Proving the ground-state spin of a tetrahedron as a site energy varies

The four sites have one orbital each, and the six bonds are 1–2–3–4, 1–3, 1–4 and 2–4. The Hamiltonian is H = −t Σ hᵢⱼ + U Σ nᵢ↑nᵢ↓, where hᵢⱼ = Σσ (c†ᵢσ cⱼσ + h.c.) hops along a bond. Here t = 1 and U = 6, so energies are in units of t.

Let H(λ) be this Hamiltonian with the energy of sites 1 and 2 raised by λ. E(S) is the finite model's lowest energy with four electrons and total spin S. Which spin is lowest at each point of 2 ≤ λ ≤ 6?

Lower bounds are rounded down (after a tiny safety margin that can shift even round values), intervals where the spin is proved are rounded inwards, and those that contain a crossing outwards. Percentages come from the printed intervals.

Values on a grid prove nothing in between, but each E is a minimum of functions linear in λ, and so is concave. It therefore lies above the chord through any two lower bounds, between their points, and below the straight line ⟨H(λ)⟩ of any one trial state, whose slope is that state's occupation of the shifted sites. The lower bounds below come from verified Cholesky factorizations (the numbers of multiplets are 20 for S = 0 and 15 for S = 1; 0.06 s in all), and the lines from the lowest state at each point, rounded upwards.

λ | E(0) ≥ | line above E(0) | E(1) ≥ | line above E(1) | other spins ≥
2 | 2.2670 | −1.5294 + 1.8983λ | 2.4323 | −1.172 + 1.8023λ | 3.9999
3.2 | 4.5000 | −1.325 + 1.8204λ | 4.5304 | −0.8665 + 1.6866λ | 6.3999
3.4 | 4.8626 | −1.2755 + 1.8054λ | 4.8653 | −0.7874 + 1.6626λ | 6.7999
4 | 5.9314 | −1.0941 + 1.7565λ | 5.8397 | −0.4961 + 1.584λ | 7.9999
5 | 7.4510 | 1.2142 + 1.2474λ | 7.3532 | 0.1393 + 1.4429λ | 9.9999
5.4 | 7.9129 | 2.1613 + 1.0652λ | 7.9194 | 0.4203 + 1.3888λ | 10.7999
6 | 8.4822 | 3.4156 + 0.8445λ | 8.7302 | 0.8368 + 1.3156λ | 11.9999

The lines above E(0) from λ = 2 and 3.2 meet at λ ≈ 2.6239, at a height of 3.4515. The nearest rival chord, under E(1), is at 3.5231 there and clears both ends too, so S = 0 on that whole interval. Between λ = 5.4 and 5, the chord under E(1) minus the line 2.1613 + 1.0652λ above E(0) goes from 0.00602 to −0.1341, which gives S = 0 from 5.4 down to 5.383. Between λ = 4 and 3.4, the chord under E(0) minus the line −0.4961 + 1.584λ above E(1) goes from 0.0915 to −0.0269, which gives S = 1 from 4 down to 3.537. The points were chosen one at a time, each near the middle of a long stretch that was still open. Using every interval's chords and the lines from its two ends, they decide this much:

point added | proved | share of the range left open
2 and 6 | S = 0 on (2, 2.5) and (5.67, 6) | 79%
4 | S = 0 on (2, 2.84) and (5.59, 6); S = 1 on (3.64, 4.29) | 53%
5 | S = 0 on (2, 2.84) and (5.54, 6); S = 1 on (3.64, 5.23) | 28%
3.2 | S = 0 on (2, 3.36) and (5.54, 6); S = 1 on (3.5, 5.23) | 11%
5.4 | S = 0 on (2, 3.36) and (5.39, 6); S = 1 on (3.5, 5.37) | 4.0%
3.4 | S = 0 on (2, 3.413) and (5.383, 6); S = 1 on (3.424, 5.37) | 0.60%

The singlet and the triplet cross somewhere in 3.413 ≤ λ ≤ 3.424. At λ = 3.4 their lines' slopes are 1.8054 and 1.6626, so raising λ favours the triplet. The triplet and the singlet cross somewhere in 5.370 ≤ λ ≤ 5.383. At λ = 5.4 their lines' slopes are 1.3888 and 1.0652, so raising λ favours the singlet.